Binary alloy on the double hcp lattice, with V₁, V₁′, V₁″, V₂, ε_A and ε_B

The infinite double hcp lattice has sites (0,0,0), (0,0,2) of type A and (0,1,−1), (1,0,1) of type B, repeated with periods (1,1,0), (−1,2,0) and (0,0,4), with metric R² = x² + xy + y² + 2z². Each site has an occupation n = 0 or 1, and H = Σ V nᵢnⱼ, counting each pair once, with couplings labelled by symmetry class. A solute atom also costs ε_A on type A and ε_B on type B. A solute atom has n = 1, and a host atom n = 0.

class | R² | example | pairs per site
1 | 3 | (0,0,0) to (1,0,1), A–B | 3
1′ | 3 | (0,0,0) to (1,1,0), A–A | 3/2
1″ | 3 | (1,0,1) to (0,2,1), B–B | 3/2
2 | 6 | (0,0,0) to (0,2,1), A–B | 3

Bound the least energy per site E₀ at each concentration θ from 0 to 1, for (V₁, V₁′, V₁″, V₂, ε_A, ε_B) = (8, 3, 1, 3, 4, 0), (10, 2, 7, 4, 0, 4), (12, 8, 12, 8, 5, 0), (5, 1, 5, −2, 0, 4) and (4, 1, 1, −1, 0, 4).

With spatial averages θ = ⟨n⟩ and P = ⟨nᵢnⱼ⟩, the energy per site is E = 3V₁P₁ + (3/2)V₁′P₁′ + (3/2)V₁″P₁″ + 3V₂P₂ + (1/2)ε_A θ_A + (1/2)ε_B θ_B. An inequality that holds in every state of a small cluster can be averaged over all the cluster's symmetry images. That makes it a linear constraint on these moments in any configuration, periodic or not. Below, a, b, c, … are the values on a cluster's sites, in order, and brackets give the classes of their pairs. Coexisting domains of two structures attain the chord between their points (θ, E). Kanamori's method proves a chord to be E₀ by writing E minus the chord as a sum of nonnegative terms. Overall θ = (θ_A + θ_B)/2.

For (8, 3, 1, 3, 4, 0), E = 2θ_A + 24P₁ + (9/2)P₁′ + (3/2)P₁″ + 9P₂. A search of periodic cells suggests these structures, with moments (θ_A, θ_B, P₁, P₁′, P₁″, P₂):
I: the pure host; (0, 0, 0, 0, 0, 0); θ = 0, E = 0
II: solute atoms only where 2x + 3z ≡ 1 mod 6 (12-site cell, space group Cmcm); (0, 1/3, 0, 0, 0, 0); θ = 1/6, E = 0
III: solute atoms only where 2x + 2y + 3z ≡ 1, 3 mod 6 (12-site cell, space group Cmcm); (0, 2/3, 0, 0, 1/3, 0); θ = 1/3, E = 1/2
IV: host atoms on type A and solute atoms on type B; (0, 1, 0, 0, 1, 0); θ = 1/2, E = 3/2
V: host atoms only where 4x + 3z ≡ 0, 2, 4, 10 mod 12 (12-site cell, space group P6₃22); (1/3, 1, 1/3, 0, 1, 1/3); θ = 2/3, E = 79/6
VI: host atoms only where 4x + 3z ≡ 0, 10 mod 12 (12-site cell, space group P6₃22); (2/3, 1, 2/3, 1/3, 1, 2/3); θ = 5/6, E = 79/3
VII: the pure solute; (1, 1, 1, 1, 1, 1); θ = 1, E = 41

Chord I–II is exact, as E = 2θ_A + 24P₁ + (9/2)P₁′ + (3/2)P₁″ + 9P₂ ≥ 0.
On the equilateral triangle a (1,0,1), b (2,1,1), c (0,2,1) [types BBB; all pairs in class 1″], the integer N = a+b+c has ⟨N⟩ = 3θ_B and ⟨N²⟩ = 3θ_B + 6P₁″, so (N−1)(N−2) ≥ 0 gives L₁ = 1 − 3θ_B + 3P₁″ ≥ 0.
Chord II–III is exact, as E − (3θ − 1/2) = (1/2)L₁ + (1/2)θ_A + 24P₁ + (9/2)P₁′ + 9P₂ ≥ 0.
On the right triangle a (0,0,0), b (1,0,1), c (0,2,1) [types ABB; ab in class 1; bc in 1″; ac in 2], (a+b+c−1)(a+b+c−2) ≥ 0 gives L₂ = 1 − θ_A − 2θ_B + P₁ + P₁″ + P₂ ≥ 0.
Chord III–IV is exact, as E − (6θ − 3/2) = (3/2)L₂ + (1/2)θ_A + (45/2)P₁ + (9/2)P₁′ + (15/2)P₂ ≥ 0.
On (0,0,0), (0,2,1) [types AB; in class 2], L₃ = ⟨(1−a)(1−b)⟩ = 1 − θ_A − θ_B + P₂ ≥ 0.
On (0,0,0), (1,0,1) [types AB; in class 1], L₄ = ⟨(1−a)(1−b)⟩ = 1 − θ_A − θ_B + P₁ ≥ 0.
On (1,0,1), (0,2,1) [types BB; in class 1″], L₅ = ⟨(1−a)(1−b)⟩ = 1 − 2θ_B + P₁″ ≥ 0.
On (0,0,0), (1,1,0), (0,2,1) [types AAB; bc in 1; ab in 1′; ac in 2], (a+b+c−1)(a+b+c−2) ≥ 0 gives L₆ = 1 − 2θ_A − θ_B + P₁ + P₁′ + P₂ ≥ 0.
Chord IV–V is exact, as E − (70θ − 67/2) = 8L₃ + 23L₄ + (3/2)L₅ + L₆ + (7/2)P₁′ ≥ 0.
On (2,−1,0), (0,0,0), (1,1,0) [types AAA; all pairs in class 1′], (a+b+c−1)(a+b+c−2) ≥ 0 gives L₇ = 1 − 3θ_A + 3P₁′ ≥ 0.
Chord V–VI is exact, as E − (79θ − 79/2) = 9L₃ + 24L₄ + (3/2)L₅ + (3/2)L₇ + (7/2)(1 − θ_B) ≥ 0.
On (0,0,0), (1,1,0) [types AA; in class 1′], L₈ = ⟨(1−a)(1−b)⟩ = 1 − 2θ_A + P₁′ ≥ 0.
Chord VI–VII is exact, as E − (88θ − 47) = 9L₃ + 24L₄ + (3/2)L₅ + (9/2)L₈ + 8(1 − θ_B) ≥ 0.

The formation energies E − 41θ are −41/6 (II), −79/6 (III), −19 (IV), −85/6 (V) and −47/6 (VI). A linear program at fixed θ also bounds E₀, starting from the range that the one-site moments leave each term alone (Fréchet's inequalities). The table gives its bound at the θ of II, III, IV, V and VI as larger clusters are admitted, and the worst gap there, relative to the 37/4 by which IV beats a random arrangement with the same θ, which has E = 43/4.

θ | 1/6 | 1/3 | 1/2 | 2/3 | 5/6 | gap
each term alone (Fréchet) | 0 | 1/3 | 1 | 13 | 79/3 | 5.4%
plus L on ≤ 3 sites | 0 | 1/2 | 3/2 | 79/6 | 79/3 | 0

For (10, 2, 7, 4, 0, 4), E = 2θ_B + 30P₁ + 3P₁′ + (21/2)P₁″ + 12P₂. The candidates are:
I: θ = 0, E = 0
VIII: solute atoms only where 4x + 3z ≡ 0, 2 mod 12 (12-site cell, space group P6₃22); (1/3, 0, 0, 0, 0, 0); θ = 1/6, E = 0
IX: solute atoms only where 4x + 3z ≡ 0, 2, 4, 6 mod 12 (12-site cell, space group P6₃22); (2/3, 0, 0, 1/3, 0, 0); θ = 1/3, E = 1
X: solute atoms on type A and host atoms on type B; (1, 0, 0, 1, 0, 0); θ = 1/2, E = 3
XI: host atoms only where 2x + 2y + 3z ≡ 1, 3 mod 6 (12-site cell, space group Cmcm); (1, 1/3, 1/3, 1, 0, 1/3); θ = 2/3, E = 53/3
XII: host atoms only where 2y + 3z ≡ 1 mod 6 (12-site cell, space group Cmcm); (1, 2/3, 2/3, 1, 1/3, 2/3); θ = 5/6, E = 215/6
VII: θ = 1, E = 115/2

Chord I–VIII is exact, as E = 2θ_B + 30P₁ + 3P₁′ + (21/2)P₁″ + 12P₂ ≥ 0.
On the regular tetrahedron a (2,−1,0), b (0,0,0), c (1,1,0), d (1,0,1) [types AAAB; ad, bd, cd in 1; ab, ac, bc in 1′], N = a+b+c+d has ⟨N⟩ = 3θ_A + θ_B and ⟨N²⟩ = 3θ_A + θ_B + 6P₁ + 6P₁′, so (N−1)(N−2) ≥ 0 gives L₉ = 1 − 3θ_A − θ_B + 3P₁ + 3P₁′ ≥ 0.
Chord VIII–IX is exact, as E − (6θ − 1) = L₉ + 27P₁ + (21/2)P₁″ + 12P₂ ≥ 0.
On the square a (0,0,0), b (1,1,0), c (−1,1,1), d (0,2,1) [types AABB; ac, bd in 1; ab in 1′; cd in 1″; ad, bc in 2], N = a+b+c+d has ⟨N⟩ = 2θ_A + 2θ_B and ⟨N²⟩ = 2θ_A + 2θ_B + 4P₁ + 2P₁′ + 2P₁″ + 4P₂, so (N−1)(N−2) ≥ 0 gives L₁₀ = 1 − 2θ_A − 2θ_B + 2P₁ + P₁′ + P₁″ + 2P₂ ≥ 0.
Chord IX–X is exact, as E − (12θ − 3) = L₈ + 2L₁₀ + 26P₁ + (17/2)P₁″ + 8P₂ ≥ 0.
Chord X–XI is exact, as E − (88θ − 41) = 4L₂ + 8L₃ + 26L₄ + 3L₈ + (13/2)P₁″ ≥ 0.
Chord XI–XII is exact, as E − (109θ − 55) = (7/2)L₁ + 12L₃ + 30L₄ + 3L₈ + (13/2)(1 − θ_A) ≥ 0.
Chord XII–VII is exact, as E − (130θ − 145/2) = 12L₃ + 30L₄ + (21/2)L₅ + 3L₈ + 17(1 − θ_A) ≥ 0.
The formation energies E − (115/2)θ are −115/12 (VIII), −109/6 (IX), −103/4 (X), −62/3 (XI) and −145/12 (XII).

For (12, 8, 12, 8, 5, 0), E = (5/2)θ_A + 36P₁ + 12P₁′ + 18P₁″ + 24P₂. The candidates are:
I: θ = 0, E = 0
II: θ = 1/6, E = 0
IX: θ = 1/3, E = 17/3
X: θ = 1/2, E = 29/2
XI: θ = 2/3, E = 69/2
XII: θ = 5/6, E = 121/2
VII: θ = 1, E = 185/2

Chord I–II is exact, as E = (5/2)θ_A + 36P₁ + 12P₁′ + 18P₁″ + 24P₂ ≥ 0.
On a (0,0,0), b (1,1,0), c (1,0,1), d (−1,1,1), e (0,2,1) [types AABBB; ac, ad, bc, be in 1; ab in 1′; cd, ce, de in 1″; ae, bd in 2], N = a+b+c+d+e has ⟨N⟩ = 2θ_A + 3θ_B and ⟨N²⟩ = 2θ_A + 3θ_B + 8P₁ + 2P₁′ + 6P₁″ + 4P₂, so (N−1)(N−2) ≥ 0 gives L₁₁ = 1 − 2θ_A − 3θ_B + 4P₁ + P₁′ + 3P₁″ + 2P₂ ≥ 0.
On the regular octahedron a (0,0,0), b (1,1,0), c (−1,2,0), d (1,0,1), e (−1,1,1), f (0,2,1) [types AAABBB; ad, ae, bd, bf, ce, cf in 1; ab, ac, bc in 1′; de, df, ef in 1″; af, be, cd in 2], N = a+b+c+d+e+f has ⟨N⟩ = 3θ_A + 3θ_B and ⟨N²⟩ = 3θ_A + 3θ_B + 12P₁ + 6P₁′ + 6P₁″ + 6P₂, so (N−1)(N−2) ≥ 0 gives L₁₂ = 1 − 3θ_A − 3θ_B + 6P₁ + 3P₁′ + 3P₁″ + 3P₂ ≥ 0.
Chord II–IX is exact, as E − (34θ − 17/3) = (5/2)L₁₁ + (19/6)L₁₂ + 7P₁ + P₁″ + (19/2)P₂ ≥ 0.
Chord IX–X is exact, as E − (53θ − 12) = (19/2)L₁₀ + (5/2)L₁₁ + 7P₁ + P₁″ ≥ 0.
On (0,0,0), (0,−1,1), (1,0,1) [types ABB; ab, ac in 1; bc in 1″], (a+b+c−1)(a+b+c−2) ≥ 0 gives L₁₃ = 1 − θ_A − 2θ_B + 2P₁ + P₁″ ≥ 0.
On the sites of L₁₀, N = a+b+c+d has ⟨N⟩ = 2θ_A + 2θ_B and ⟨N²⟩ = 2θ_A + 2θ_B + 4P₁ + 2P₁′ + 2P₁″ + 4P₂, so (N−2)(N−3) ≥ 0 gives L₁₄ = 3 − 4θ_A − 4θ_B + 2P₁ + P₁′ + P₁″ + 2P₂ ≥ 0.
Chord X–XI is exact, as E − (120θ − 91/2) = 7L₄ + (5/2)L₁₃ + 12L₁₄ + (7/2)P₁″ ≥ 0.
On the sites of L₁₁, N = a+b+c+d+e has ⟨N⟩ = 2θ_A + 3θ_B and ⟨N²⟩ = 2θ_A + 3θ_B + 8P₁ + 2P₁′ + 6P₁″ + 4P₂, so (N−3)(N−4) ≥ 0 gives L₁₅ = 6 − 6θ_A − 9θ_B + 4P₁ + P₁′ + 3P₁″ + 2P₂ ≥ 0.
Chord XI–XII is exact, as E − (156θ − 139/2) = 12L₃ + 12L₄ + 6L₈ + 6L₁₅ + (7/2)(1 − θ_A) ≥ 0.
Chord XII–VII is exact, as E − (192θ − 199/2) = 24L₃ + 36L₄ + 18L₅ + 12L₈ + (19/2)(1 − θ_A) ≥ 0.
The formation energies E − (185/2)θ are −185/12 (II), −151/6 (IX), −127/4 (X), −163/6 (XI) and −199/12 (XII).

For (5, 1, 5, −2, 0, 4), E = 2θ_B + 15P₁ + (3/2)P₁′ + (15/2)P₁″ − 6P₂. The candidates are:
I: θ = 0, E = 0
XIII: solute atoms only at (0,0,0), (0,2,1), (0,0,2), (2,0,3), with periods (2,2,0), (−2,4,0), (0,0,4) (16-site cell, space group P6₃/mmc); (1/4, 1/4, 0, 0, 0, 1/4); θ = 1/4, E = −1
X: θ = 1/2, E = 3/2
XI: θ = 2/3, E = 31/6
XII: θ = 5/6, E = 34/3
VII: θ = 1, E = 20

On the sites of L₃, L₁₆ = ⟨b(1−a)⟩ = θ_B − P₂ ≥ 0.
On the sites of L₃, L₁₇ = ⟨a(1−b)⟩ = θ_A − P₂ ≥ 0.
Chord I–XIII is exact, as E + 4θ = 4L₁₆ + 2L₁₇ + 15P₁ + (3/2)P₁′ + (15/2)P₁″ ≥ 0.
On the regular tetrahedron a (0,0,0), b (0,−1,1), c (1,0,1), d (−1,1,1) [types ABBB; ab, ac, ad in 1; bc, bd, cd in 1″], N = a+b+c+d has ⟨N⟩ = θ_A + 3θ_B and ⟨N²⟩ = θ_A + 3θ_B + 6P₁ + 6P₁″, so (N−1)(N−2) ≥ 0 gives L₁₈ = 1 − θ_A − 3θ_B + 3P₁ + 3P₁″ ≥ 0.
On a (0,1,−1), b (2,−1,0), c (0,0,0), d (1,1,0), e (1,0,1) [types BAAAB], add these lines, whose means follow the arrows:
  −(c + d) → −2θ_A
  −e → −θ_B
  ac + ad + be + ce + de → 5P₁
  cd → P₁′
  −ab → −P₂
Over 2⁵ states the least sum is −1, so L₁₉ = 1 − 2θ_A − θ_B + 5P₁ + P₁′ − P₂ ≥ 0.
Chord XIII–X is exact, as E − (10θ − 7/2) = (9/2)L₁₆ + 2L₁₈ + (3/2)L₁₉ + (3/2)P₁ + (3/2)P₁″ ≥ 0.
Chord X–XI is exact, as E − (22θ − 19/2) = (3/2)L₄ + (3/2)L₈ + 6L₁₃ + 6L₁₆ + (1/2)L₁₈ ≥ 0.
Chord XI–XII is exact, as E − (37θ − 39/2) = (5/2)L₁ + 15L₄ + (3/2)L₈ + 6L₁₆ + (1/2)(1 − θ_A) ≥ 0.
Chord XII–VII is exact, as E − (52θ − 32) = 15L₄ + (15/2)L₅ + (3/2)L₈ + 6L₁₆ + 8(1 − θ_A) ≥ 0.
The formation energies E − 20θ are −6 (XIII), −17/2 (X), −49/6 (XI) and −16/3 (XII).

For (4, 1, 1, −1, 0, 4), E = 2θ_B + 12P₁ + (3/2)P₁′ + (3/2)P₁″ − 3P₂. The candidates are:
I: θ = 0, E = 0
XIII: θ = 1/4, E = −1/4
X: θ = 1/2, E = 3/2
XIV: host atoms only where 4x − y ≡ 0, 2, 7, 8, 10, 11, 13, 14, 19 mod 21 (28-site cell, space group P6₃/m); (6/7, 3/7, 2/7, 5/7, 1/7, 3/7); θ = 9/14, E = 30/7
XV: host atoms only at (0,0,0), (0,2,1), (0,0,2), (2,0,3), with periods (2,2,0), (−2,4,0), (0,0,4) (16-site cell, space group P6₃/mmc); (3/4, 3/4, 1/2, 1/2, 1/2, 3/4); θ = 3/4, E = 27/4
VII: θ = 1, E = 14

Chord I–XIII is exact, as E + θ = (5/2)L₁₆ + (1/2)L₁₇ + 12P₁ + (3/2)P₁′ + (3/2)P₁″ ≥ 0.
Chord XIII–X is exact, as E − (7θ − 2) = (3/2)L₁₆ + (1/2)L₁₈ + (3/2)L₁₉ + 3P₁ ≥ 0.
On the sites of L₆, (b+c−a)(b+c−a−1) ≥ 0 gives L₂₀ = θ_A + P₁ − P₁′ − P₂ ≥ 0.
On the sites of L₉, N = a+b+c+d has ⟨N⟩ = 3θ_A + θ_B and ⟨N²⟩ = 3θ_A + θ_B + 6P₁ + 6P₁′, so (N−2)(N−3) ≥ 0 gives L₂₁ = 3 − 6θ_A − 2θ_B + 3P₁ + 3P₁′ ≥ 0.
Chord X–XIV is exact, as E − ((39/2)θ − 33/4) = 3L₄ + (3/2)L₁₃ + (3/4)L₁₆ + (9/4)L₂₀ + (5/4)L₂₁ ≥ 0.
On the sites of L₁₈, N = a+b+c+d has ⟨N⟩ = θ_A + 3θ_B and ⟨N²⟩ = θ_A + 3θ_B + 6P₁ + 6P₁″, so (N−2)(N−3) ≥ 0 gives L₂₂ = 3 − 2θ_A − 6θ_B + 3P₁ + 3P₁″ ≥ 0.
Chord XIV–XV is exact, as E − (23θ − 21/2) = 6L₄ + (3/2)L₁₆ + (3/2)L₂₀ + L₂₁ + (1/2)L₂₂ ≥ 0.
Chord XV–VII is exact, as E − (29θ − 15) = 12L₄ + (3/2)L₅ + (3/2)L₈ + (5/2)L₁₆ + (1/2)L₁₇ ≥ 0.
The formation energies E − 14θ are −15/4 (XIII), −11/2 (X), −33/7 (XIV) and −15/4 (XV).

The searches whose results were kept took 1 s.